Moment hierarchy for the spin-3/2 Heisenberg model on a 3/8-depleted simple cubic lattice, J = (−1, 0.5, 1)

Spins 3/2 sit on an infinite simple cubic lattice with 3/8 of its sites removed. Its 3D cell has five sites (A1, A2, B1, B2, C), and A2(1,0,0) is A2 shifted by (1,0,0) cells. Each cell's eight bonds form three symmetry classes:
class 1, J₁ = −1: A1–A2, A1–A2(1,0,0), A1–A2(0,1,0), A1–A2(1,1,0) (making sheets)
class 2, J₂ = 0.5: A1–B1, A2–B2(0,0,1) (making dimers)
class 3, J₃ = 1: B1–C, B2–C (making three-site paths)
H = Σ J Sᵢ·Sⱼ counts each bond once, with ħ = 1. Bound the ground-state energy per site, e.

Bounds and proved ranges are rounded outwards (lower ends down, upper ends up), and a tiny safety margin can shift even round values. Gaps and percentages come from the printed numbers.

Let c₁, c₂, c₃ be the means of ⟨S·S⟩ over each class. Then e = −0.8 c₁ + 0.2 c₂ + 0.4 c₃. Adding angular momenta shows −c₁ ≥ −9/4 on a bond, c₂ + c₃ ≥ −6 on a two-arm star (B1, A1, C) and 2c₃ ≥ −6 on a two-arm star (C, B1, B2). Multiplying by 0.8, 0.2 and 0.1 and summing gives e ≥ −3.6000.

Any state bounds e from above. These repeat a unit along the given cell vectors, perhaps with commuting or disjoint gates on top, so that interval arithmetic can evaluate them on the infinite lattice.
optimized unit | repeated by | e ≤
five unentangled spins | (1,0,0) (0,1,0) (0,0,1) | −3.15 + 10⁻⁶
five spins with 8 commuting gates exp(−iθSᶻSᶻ), one a bond, in local axes | (1,0,0) (0,1,0) (0,0,1) | −3.3635
one 8-site and one 7-site cluster | (1,1,3) (1,0,0) (0,1,0) | −3.4030
one 8-site and one 7-site cluster joined by three 2-site gates | (1,1,3) (1,0,0) (0,1,0) | −3.4033

The matrix ⟨P†Q⟩ over any list of operators is positive semidefinite in every state. A ground state averaged over symmetries keeps its energy, so entries can be equated under translations and 16 point operations, and many vanish or coincide by spin symmetries and time reversal. Optimizing over the remaining entries, or moments, is a semidefinite program, whose dual certificate is verified in interval arithmetic. Lists are centred on A1, B1 and C, with 1 included, and reach is the sum of an operator's sites' distances from the centre, in bonds. For example, with A1, A2, B1 as sites 0 to 2, the matrix's real part, summed over components, includes
P \ Q | S₀ | S₁ | S₂ | iS₀×S₁ | iS₀×S₂
S₀ | 15/4 | c₁ | c₂ | −c₁ | −c₂
S₁ | c₁ | 15/4 | ⟨S₁·S₂⟩ | c₁ | 0
S₂ | c₂ | ⟨S₁·S₂⟩ | 15/4 | 0 | c₂
iS₀×S₁ | −c₁ | c₁ | 0 | 225/16 − c₁ − ⟨(S₀·S₁)²⟩ | (15/4)⟨S₁·S₂⟩ − Re⟨(S₀·S₁)(S₀·S₂)⟩
iS₀×S₂ | −c₂ | 0 | c₂ | (15/4)⟨S₁·S₂⟩ − Re⟨(S₀·S₁)(S₀·S₂)⟩ | 225/16 − c₂ − ⟨(S₀·S₂)²⟩

rung | operators added (how many at each centre) | moments | e ≥ | relative gap to −3.4033 | uncertified c₁, c₂, c₃ | seconds
1 | Sᵢ to reach 1 (6+3+3) | 8 | −5.2501 | 54% | 3.75, −3.75, −3.75 | <0.1
2 | Sᵢ to reach 4 (85+49+37) | 149 | −5.2501 | 54% | 3.75, −3.75, −3.75 | 0.1
3 | Sᵢ·Sⱼ on bonds to reach 3 (22+7+4) | 182 | −5.2501 | 54% | 3.75, −3.75, −3.75 | 0.1
4 | Sᵢ×Sⱼ on bonds to reach 5 (55+24+12) | 351 | −3.4728 | 2.0% | 2.22, −2.48, −2.99 | 0.4
5 | rank-2 SᵢSⱼ on bonds to reach 3 (22+7+4) | 351 | −3.4728 | 2.0% | 2.22, −2.48, −2.99 | 0.4
6 | products of spins two steps apart to reach 2 (69+18+9) | 676 | −3.4409 | 1.1% | 2.22, −2.39, −2.97 | 0.9
7 | three-spin products to reach 3 (108+24+12) | 1386 | −3.4342 | 0.91% | 2.22, −2.37, −2.96 | 3
8 | Sᵢ to reach 6 (242+177+157); Sᵢ·Sⱼ on bonds to reach 7 (108+60+44); Sᵢ×Sⱼ on bonds to reach 7 (108+60+44); rank-2 SᵢSⱼ on bonds to reach 7 (108+60+44); products of spins two steps apart to reach 4 (252+75+33) | 4413 | −3.4303 | 0.79% | 2.22, −2.35, −2.96 | 48
Rank 2 is the symmetric traceless part of the tensor product, and pairs two steps apart get all three products. Three-spin products live on connected triples, as Sᵢ(Sⱼ·Sₖ) and Sᵢ·(Sⱼ×Sₖ). The levels of a bond require −c₁ ≥ −2.25, but rungs 1, 2 and 3 have −3.75, −3.75 and −3.75. Rung 4 has −2.22.

Starting from rung 7's −3.4342, each group of operators is either dropped or extended by one shell, and the extensions' gains were used to choose rung 8:
operators | e ≥ if dropped | next reach (how many) | moments | e ≥ if extended
Sᵢ | −3.4553 | 5 (149+101+85) | 1928 | −3.4331
Sᵢ·Sⱼ on bonds | −3.4365 | 5 (55+24+12) | 1513 | −3.4341
Sᵢ×Sⱼ on bonds | −3.4650 | 7 (108+60+44) | 1835 | −3.4330
rank-2 SᵢSⱼ on bonds | −3.4342 | 5 (55+24+12) | 1513 | −3.4342
products of spins two steps apart | −3.4399 | 4 (252+75+33) | 2142 | −3.4328
three-spin products | −3.4409 | 4 (124+24+12) | 1504 | −3.4342
Dropping Sᵢ×Sⱼ on bonds costs most, 0.0308 or 99.7% of that rung's gap. Of the extensions that were run, that of products of spins two steps apart gains most, 0.0014 or 4.5% of that rung's gap.

Rung 8 raises the −3.6000 worked out above to −3.4303, with a separate certificate that isn't printed. So −3.4303 ≤ e ≤ −3.4033, which is 0.2533 to 0.2803 below the unentangled state's −3.15. Quantum Monte Carlo on 1280 sites at temperature 1/20 gives an uncertified −3.4207 ± 0.0008, 36% of the way from the lower bound to the upper. Minimizing and maximizing a mean under rung 7 and e ≤ −3.4033 bounds it too.
symmetry-averaged mean | rung 8, uncertified | best trial state | proved range
c₁ | 2.221 | 2.230 | ≥ 2.132
c₂ | −2.349 | −2.187 | −2.652 to −2.025
c₃ | −2.960 | −2.955 | −3.001 to −2.807
S·S on A1–A1(1,0,0) (2 steps) | 2.212 | not run | ≥ 2.067
S·S on A1–B2(0,0,1) (2 steps) | −2.043 | not run | −2.256 to −1.776
S·S on A1–B1(1,0,0) (3 steps) | −1.998 | not run | −2.259 to −1.628
S·S on A1–A2(−1,0,0) (3 steps) | 2.206 | not run | not run
S·S on A1–C(1,0,0) (4 steps) | 1.718 | not run | not run

At other values of the spin S, rung 7 and a state with commuting gates, its repeating unit and angles chosen afresh for each row, give these bounds, beside the rung's uncertified means, all divided by S²:
S | e/S² ≥ | e/S² ≤ | relative gap | c₁ | c₂ | c₃ | S·S on A1–A1(1,0,0)
1/2 | −1.8124 | −1.7428 | 4.0% | 0.96 | −1.29 | −1.97 | 0.95
1 | −1.5962 | −1.5482 | 3.1% | 0.98 | −1.10 | −1.48 | 0.97
2 | −1.4929 | −1.4697 | 1.6% | 0.99 | −1.03 | −1.23 | 0.99
5/2 | −1.4734 | −1.4551 | 1.3% | 0.99 | −1.03 | −1.19 | 0.99
3 | −1.4606 | −1.4455 | 1.0% | 0.99 | −1.02 | −1.15 | 0.99